Casimir bounds for Mn₁₅ as a ring of 15 with third-neighbour bonds

All 15 sites are Mn²⁺ (s = 5/2). H = Σ J Sᵢ·Sⱼ over 30 bonds (model values, cm⁻¹):
J = 4 on 1–2, 1–15, 2–3, 3–4, 4–5, 5–6, 6–7, 7–8, 8–9, 9–10, 10–11, 11–12, 12–13, 13–14, 14–15
J = 2 on 1–4, 1–13, 2–5, 2–14, 3–6, 3–15, 4–7, 5–8, 6–9, 7–10, 8–11, 9–12, 10–13, 11–14, 12–15
Bound E₀, the lowest of its 4.7×10¹¹ energies, by splitting H into solvable pieces.

Bounds are rounded outwards (lower ones down, upper ones up). Gaps, the slack and its shares come from the printed numbers.

If H is a sum of pieces, E₀ is at least the sum of their lowest eigenvalues. S(A) sums the spins on the sites A, so S(A)² = Σ s(s+1) + 2Σ Sᵢ·Sⱼ. Two such spins of sizes a and b, coupled to c (written a ⊗ b → c), have S(A)·S(B) = [c(c+1) − a(a+1) − b(b+1)]/2. Images are under the 30 symmetries generated by (2 15)(3 14)(4 13)(5 12)(6 11)(7 10)(8 9) and (1 2 3 4 5 6 7 8 9 10 11 12 13 14 15).

Minimizing each bond, E₀ ≥ −15×4×(5/2)×(5/2 + 1) − 15×2×(5/2)×(5/2 + 1) = −787.5. That would need S₁·S(2,4,13,15) = −4×8.75 = −35, below its minimum −27.5.

A star is a site with some of its neighbours. A linear program shares the couplings among stars:
  S₁·S(2,4,15) ≥ −(5/2)×(15/2 + 1) = −21.25 [30 images]
Pairs in several pieces get their full J: 4×1 = 4 on 1–2; 2×1 = 2 on 1–4 (and pairs equivalent by symmetry). So E₀ ≥ −30×21.25 = −637.5. Bicliques such as S(1,3)·S(2,4,15) gain nothing.

S(A)², S(B)² and S(A)·S(B) commute, so mixed pieces are solvable too, bonded or not:
  −(1/50) S₁·S(3,4,5,7,8) + (1/200) S(3,4,5,7,8)² is least at 5/2 ⊗ 9/2 → 7: −(1/50)×(45/4) + (1/200)×(99/4) = −81/800 [30 images]
  −(9/100) S₁·S(3,4,5,7,10) + (1/40) S(3,4,5,7,10)² is least at 5/2 ⊗ 9/2 → 7: −(9/100)×(45/4) + (1/40)×(99/4) = −63/160 [30 images]
  −(3/100) S(1,2,3)·S(5,7,8) + (1/50) S(1,2,3)² + (1/100) S(5,7,8)² is least at 1/2 ⊗ 1/2 → 1: −(3/100)×(1/4) + (1/50)×(3/4) + (1/100)×(3/4) = 3/200 [30 images]
  (61/50) S₁·S(2,4,13,15) + (4/25) S(2,4,13,15)² is least at 5/2 ⊗ 9 → 13/2: (61/50)×(−25) + (4/25)×90 = −161/10 [15 images]
  −(11/50) S(1,7)·S(3,4,5) + (1/20) S(1,7)² + (31/200) S(3,4,5)² is least at 5 ⊗ 7/2 → 17/2: −(11/50)×(35/2) + (1/20)×30 + (31/200)×(63/4) = 73/800 [15 images]
  (6/25) S₁·S(2,15) − (91/200) S(2,15)² is least at 5/2 ⊗ 5 → 5/2: (6/25)×(−15) − (91/200)×30 = −69/4 [15 images]
Pairs in several pieces get their full J: 2×61/50 + 2×31/100 + 2×6/25 + 4×1/20 + 4×1/25 + 2×1/50 + 6×1/100 = 4 on 1–2; 3×8/25 + 31/100 + 4×1/20 + 2×1/25 + 2×1/50 + 4×1/100 − 2×1/50 − 2×3/100 − 2×9/100 − 2×11/50 − 91/100 = 0 on 1–3; 2×61/50 + 4×1/20 + 2×1/50 + 4×1/100 − 2×1/50 − 2×3/100 − 2×9/100 − 2×11/50 = 2 on 1–4; 2×8/25 + 2×1/20 + 4×1/100 − 2×1/50 − 4×3/100 − 2×9/100 − 2×11/50 = 0 on 1–5; 2×1/20 + 2×1/100 − 4×3/100 = 0 on 1–6; 8/25 + 1/10 + 2×1/20 − 2×1/50 − 4×3/100 − 4×9/100 = 0 on 1–7; 2×1/20 − 2×1/50 − 2×3/100 = 0 on 1–8 (and pairs equivalent by symmetry). Subtract the squares' s(s+1) terms, (93/8)×(35/4) = 3255/32. So E₀ ≥ −30×81/800 − 30×63/160 + 30×3/200 − 15×161/10 + 15×73/800 − 15×69/4 − 3255/32 = −615.

Any state's mean energy bounds E₀ from above. A collinear state with 2, 4, 6, 8, 10, 12, 14 down frustrates 1–13, 1–15, 2–14, 3–15 and gives −14×25 − 12×12.5 + 3×12.5 + 25 = −437.5. In a coupled state Sᵢ acts as gᵢS(A) (projection theorem), with g = 1 at first. Joining A to B adds the energy K times the product S(A)·S(B), where K = Σ J gᵢgⱼ over the bonds between them:
  Align S(1,3,5) to 15/2: g = 1/3.
  Align S(2,4) to 5: g = 1/2.
  Align S(6,8,10,12) to 10: g = 1/4.
  Align S(7,9,11) to 15/2: g = 1/3.
  Align S(13,15) to 5: g = 1/2.
  S(13,15) with S₁₄, 5 ⊗ 5/2 → 5/2: product (8.75 − 30 − 8.75)/2 = −15, K = 2×4×(1/2) = 4, energy −60; g scales by (30 − 15)/8.75 = 12/7 and −5/7.
  S(1,3,5) with S(2,4), 15/2 ⊗ 5 → 5/2: product (8.75 − 63.75 − 30)/2 = −42.5, K = 4×4×(1/3)×(1/2) + 2×2×(1/3)×(1/2) = 10/3, energy −425/3; g scales by (63.75 − 42.5)/8.75 = 17/7 and −10/7.
  S(1…5) with S(13,14,15), 5/2 ⊗ 5/2 → 3: product (12 − 8.75 − 8.75)/2 = −2.75, K = 2×2×(17/21)×(6/7) + 4×(17/21)×(6/7) + 2×(−5/7)×(−5/7) = 46/7, energy −253/14; g scales by 1/2 and 1/2.
  S(1…5,13,14,15) with S(7,9,11), 3 ⊗ 15/2 → 21/2: product (120.75 − 12 − 63.75)/2 = 22.5, K = 2×2×(−5/14)×(1/3) = −10/21, energy −75/7; g scales by (12 + 22.5)/120.75 = 2/7 and 5/7.
  S(1…5,7,9,11,13,14,15) with S(6,8,10,12), 21/2 ⊗ 10 → 1/2: product (0.75 − 120.75 − 110)/2 = −115, K = 2×2×(17/147)×(1/4) + 4×(17/147)×(1/4) + 6×4×(5/21)×(1/4) + 4×2×(5/21)×(1/4) + 2×2×(6/49)×(1/4) + 4×(6/49)×(1/4) = 50/21, energy −5750/21.
So E₀ ≤ −60 − 425/3 − 253/14 − 75/7 − 5750/21 = −21179/42, with S = 1/2.

method | certified E₀ | relative gap to −573.06
30 bonds | ≥ −787.50 | 37%
+ 165 stars | ≥ −637.50 | 11%
+ 45 bicliques | ≥ −637.50 | 11%
135 pieces as above | ≥ −615.00 | 7.3%
best mixed pieces found on pairs, ≤ 6 connected sites, stars or bicliques (0.1 s) | ≥ −613.10 | 7.0%
SDP, ⟨O†O⟩ ≥ 0 for O linear in the spins (7 moments, <0.1 s) | ≥ −725.90 | 27%
SDP, O quadratic (231 moments, 0.4 s) | ≥ −578.16 | 0.89%
collinear | ≤ −437.50 | 24%
coupled | ≤ −504.26 | 12%
matrix-product state (80 multiplets kept, S = 1/2, 5 s) | ≤ −573.06 | 0

Uncertified ⟨Sᵢ·Sⱼ⟩, averaged over images, in the matrix-product state (coupled state in brackets): −6.94 (−6.21) on 1–2, −5.23 (−4.39) on 1–4. The last split's slack, −573.06 + 615 = 41.94, divides among its pieces by how far their means in that state (from unrounded correlations) exceed their minima:
piece | mean | minimum | share with images
0.24 S₁·S(2,15) − 0.455 S(2,15)² | −16.41 | −17.25 | 30%
−0.22 S(1,7)·S(3,4,5) + 0.05 S(1,7)² + 0.155 S(3,4,5)² | 0.64 | 73/800 | 20%
1.22 S₁·S(2,4,13,15) + 0.16 S(2,4,13,15)² | −15.57 | −16.1 | 19%
−0.09 S₁·S(3,4,5,7,10) + 0.025 S(3,4,5,7,10)² | −0.166 | −63/160 | 16%
−0.03 S(1,2,3)·S(5,7,8) + 0.02 S(1,2,3)² + 0.01 S(5,7,8)² | 0.165 | 0.015 | 11%
−0.02 S₁·S(3,4,5,7,8) + 0.005 S(3,4,5,7,8)² | −0.04 | −81/800 | 4%